Three-photon Rabi model with a Stark term and a Kerr term: bounds on ⟨σz⟩

A doublet (σz = ±1, σ₊ = σ₋† = |↑⟩⟨↓|) couples to an untruncated oscillator a. In units of a's quantum,
H = a†a + 2.5σz + 0.1σz a†a + 0.2a†²a² + 0.3(a³ + a†³)(σ₊ + σ₋).
Enclose ⟨σz⟩ in the lowest of the states that H connects to |0,↓⟩ (no quanta).

Bounds are rounded outwards (lower ones down, upper ones up), and pivots are rounded down. Widths come from the printed numbers.

a³σ₊ annihilates |0,↓⟩, and a†³σ₊ and a†³σ₋ alternately generate |0,↓⟩, |3,↑⟩, |6,↓⟩, |9,↑⟩, |12,↓⟩, …. In this chain d(n) = ⟨n|H|n⟩ and β(n) = ⟨n−1|H|n⟩², counting sites from 0.
|6j,↓⟩: d(2j) = 6j − 2.5 − 0.1(6j) + 0.2(6j)(6j−1) = 7.2j² + 4.2j − 2.5, β(2j) = 0.09(6j)(6j−1)(6j−2).
|6j+3,↑⟩: d(2j+1) = (6j+3) + 2.5 + 0.1(6j+3) + 0.2(6j+3)(6j+2) = 7.2j² + 12.6j + 7, β(2j+1) = 0.09(6j+3)(6j+2)(6j+1).
Thus d = −2.5, 7, 8.9, 26.8, 34.7, 61, 74.9, 109.6, … and β = 0, 0.54, 10.8, 45.36, 118.8, 245.7, 440.64, 718.2, ….

The lowest state is a trial state for H + εσz, whose lowest level therefore obeys E(ε) ≤ E(0) + ε⟨σz⟩. So E(0) is needed from above, and E(±ε) from below. The state ψ = (500, −43, 14, −3) has Σψ² = 252054 and Σdψ² = −625000 + 12943 + 1744.4 + 241.2 = −610071.4, and the links subtract 2(21500√0.54 + 602√10.8 + 42√45.36) ≥ 36120, so ⟨H⟩ ≤ (−610071.4 − 36120)/252054 ≤ −2.5637. Its own value of σz, (−250000 + 1849 − 196 + 9)/252054 ≈ −0.985, is no bound.

For ε = 0.05, d(2j) = 7.2j² + 4.2j − 2.55 and d(2j+1) = 7.2j² + 12.6j + 7.05. For any weight q > 0, a link can lower the energy by at most qψ(n)² + (β/q)ψ(n−1)², by a completed square. So H ≥ diag R, with R(n) = d(n) − q(n) − β(n+1)/q(n+1) and q(0) = 0. The weights q(2j) = 0.2(6j)(6j−1) and q(2j+1) = 0.2(6j+3)(6j+2) give
R(2j) = 7.2j² + 4.2j − 2.55 − 0.2(6j)(6j−1) − 0.45(6j+1) = 2.7j − 3,
R(2j+1) = 7.2j² + 12.6j + 7.05 − 0.2(6j+3)(6j+2) − 0.45(6j+4) = 3.9j + 4.05.
Beyond site 3, R(n) ≥ R(4) = 2.4 ≥ x = −2.6134, so there the pivots of H − x, eliminated inwards by p(n) = d(n) − x − β(n+1)/p(n+1), are at least q(n). From q(4) = 26.4, rounding down:
p(3): 29.4634 − 118.8/26.4 → 24.9634
p(2): 11.4634 − 45.36/24.9634 → 9.6463
p(1): 9.6634 − 10.8/9.6463 → 8.5437
p(0): 0.0634 − 0.54/8.5437 → 0.0001
All are positive, so E(0.05) ≥ −2.6134.

For ε = −0.05, d(2j) = 7.2j² + 4.2j − 2.45 and d(2j+1) = 7.2j² + 12.6j + 6.95. The same q gives R(2j) = 2.7j − 2.9 and R(2j+1) = 3.9j + 3.95. Beyond site 3, R(n) ≥ R(4) = 2.5 ≥ x = −2.5149, and from q(4) = 26.4:
p(3): 29.2649 − 118.8/26.4 → 24.7649
p(2): 11.4649 − 45.36/24.7649 → 9.6332
p(1): 9.4649 − 10.8/9.6332 → 8.3437
p(0): 0.0649 − 0.54/8.3437 → 0.0001
So E(−0.05) ≥ −2.5149.

Hence ⟨σz⟩ ≥ (−2.6134 + 2.5637)/0.05 = −0.994 and ⟨σz⟩ ≤ (−2.5637 + 2.5149)/0.05 = −0.976. With more digits in the energies:
last site kept | ε | lower | upper | width/range of σz
1 | ±0.1 | −1.12 | −0.85 | 0.14
1 | ±0.01 | −2.29 | 0.32 | 1.3
1 | ±0.001 | −14.0 | 12.1 | 13
3 | ±0.1 | −0.9876 | −0.9821 | 0.0028
3 | ±0.01 | −1.009 | −0.961 | 0.024
3 | ±0.001 | −1.23 | −0.74 | 0.25
9 | ±0.1 | −0.98524 | −0.98452 | 3.6e-4
9 | ±0.01 | −0.984922 | −0.984850 | 3.6e-5
9 | ±0.001 | −0.9848902 | −0.9848825 | 3.9e-6

The curvature −E″(0) ≈ 0.0071 adds about 0.0071|ε| to the width at small ε, while errors in the energies are divided by |ε|. From the row with last site 9 and ε = ±0.001, −0.9848902 ≤ ⟨σz⟩ ≤ −0.9848825.